Pairing of 30 active electrons in Hückel levels of a truncated icosahedron: quasi-spin bounds

Above a frozen core, the model keeps three levels (g_u, g_g+h_g, h_u) at ε = 0, 0.56, 0.94 (in model units), with room for Ω = 4, 9, 5 time-reversed pairs. All 30 electrons are paired (seniority 0). With p_j pairs in level j, and S₊ = Σ S_j₊ creating a pair in any state,
H = 1.12 p₂ + 1.88 p₃ − G S₊S₋, G = 0.15.
Bound the lowest energy E in this sector.

Bounds are rounded outwards (lower ones down, upper ones up), and the terms that go into them to the safe side. Gaps come from the printed numbers, unless stated otherwise.

The levels are quasi-spins 2, 9/2, 5/2, with S_j₊S_j₋ = p_j(Ω_j − p_j + 1). The Fermi sea p = (4, 9, 2) gives E ≤ 13.84 − 0.15·(4·1 + 9·1 + 2·4) = 10.69. The total quasi-spin is ≤ 9, so its Casimir gives S₊S₋ ≤ 15·4 = 60 and E ≥ 13.84 − 0.15·60 = 4.84. The state φ that attains 60 fills each level to 5/6, and has energy (5/6)·19.48 − 9 ≤ 7.24.

Schur complement. The state φ draws 15 of 18 places without replacement, so its energy variance is (15·3/17)·[28.9616/18 − (19.48/18)²] ≤ 1.159. Orthogonal to φ the quasi-spin is ≤ 8, so S₊S₋ ≤ 14·3 and H ≥ 13.84 − 0.15·42 = 7.54. With φ's energy rounded down, the lower root of (7.233 − E)(7.54 − E) = 1.159 gives E ≥ 6.29.

Cauchy–Schwarz. Here the hole ordering S₊S₋ = S₋S₊ + 12 does better. With weights w = 0.184, 0.49, 0.326 of sum 1, S₋S₊ ≤ Σ S_j₋S_j₊/w_j, so H ≥ Σ f_j(p_j) − 1.8 with convex f_j:
f₁ = −(0.15/0.184)(p + 1)(4 − p), increments −1.63, 0, 1.63, 3.26
f₂ = 1.12 p − (0.15/0.49)(p + 1)(9 − p), increments −1.02, −0.41, 0.20, 0.81, …, 3.88
f₃ = 1.88 p − (0.15/0.326)(p + 1)(5 − p), increments 0.50, 1.42, 2.34, 3.26, 4.18
The 15 smallest increments end at 3.26 (next: 3.26) and give p = (4, 7, 4), so E ≥ 0 + 2.942 + 5.219 − 1.8 ≥ 6.361.

Two-level pieces. Write H as a sum of two pieces, each with one step of the spectrum and a share of G, so that E is at least the sum of their minima. With q pairs above level k, a piece is tridiagonal in q, for two quasi-spins that Perron–Frobenius makes maximal.
k | piece | quasi-spins | q | lowest ≥
1 | 1.12 q − 0.066 S₊S₋ | 2, 7 | 11 to 14 | 8.782
2 | 0.76 q − 0.084 S₊S₋ | 13/2, 5/2 | 2 to 5 | −2.108
Piece 1 has diagonal (9.152, 10.668, 12.448, 14.492) and off-diagonal −0.066·(12, √156, √84). Shifted by −8.782, its pivots are 0.370, 0.191, 0.102, 2.1 > 0.
Piece 2 has diagonal (−0.244, −0.492, −0.404, 0.02) and off-diagonal −0.084·(√117, √192, √165). Shifted by 2.108, its pivots are 1.86, 1.17, 0.549, 0.0080 > 0.
Summing both, E ≥ 6.674.

Barta. No off-diagonal element of H is positive, so E is at least the least local energy Hψ/ψ of any ψ > 0. With the amplitude Π x_j^p_j on each placement of the 15 pairs, Hψ/ψ = Σ 2ε_j p_j − G[15 + (Σ p_j/x_j)(Σ (Ω_j − p_j) x_j)]. For x = 1, 0.715, 0.521, the five lowest of the 10 fillings p and the highest are
(4, 6, 5): 16.12 − 0.15·(15 + 21.98854·2.145) ≥ 6.7951
(1, 9, 5): 19.48 − 0.15·(15 + 23.18435·3) ≥ 6.7970
(4, 9, 2): 13.84 − 0.15·(15 + 20.42619·1.563) ≥ 6.8010
(4, 7, 4): 15.36 − 0.15·(15 + 21.46776·1.951) ≥ 6.8274
(4, 8, 3): 14.6 − 0.15·(15 + 20.94697·1.757) ≥ 6.8294
(3, 9, 3): 15.72 − 0.15·(15 + 21.34557·2.042) ≥ 6.9318
So E ≥ 6.7951.

The projected BCS state (S₁₊ + 0.7 S₂₊ + 0.51 S₃₊)¹⁵|0⟩/15! has a squared norm of about 0.0188, the t¹⁵ coefficient of (1 + t)⁴ (1 + 0.49 t)⁹ (1 + 0.2601 t)⁵. It has ⟨p⟩ ≈ 3.68, 7.63, 3.69 and, from unrounded values, Σ 2ε_j⟨p_j⟩ ≤ 15.4777 and ⟨S₊S₋⟩ ≥ 57.56972, so E ≤ 15.4777 − 0.15·57.56972 ≤ 6.8423. Barta's least and greatest local energies Hψ/ψ for a converged ψ > 0 (10 components, 10 ms) give 6.8420 ≤ E ≤ 6.8421, with ⟨p⟩ ≈ 3.68, 7.62, 3.70. That upper bound is a gain of 3.8479 on the sea, of which this projected state misses 0.0052%.

The column G = 0.15 gives the gap from each lower bound above to 6.8421, as a share of that gain. The other two use their own gains, and retuned, unrounded bounds.
method | G = 0.0375 | G = 0.15 | G = 0.6 | time
Casimir | 415% | 52% | 11% | <1 ms
Schur | 359% | 14% | 0.15% | <1 ms
Cauchy–Schwarz | 11% | 13% | 13% | 30 ms
two-level pieces | 35% | 4.4% | 0.24% | 10 ms
Barta | 24% | 1.2% | 0.062% | 20 ms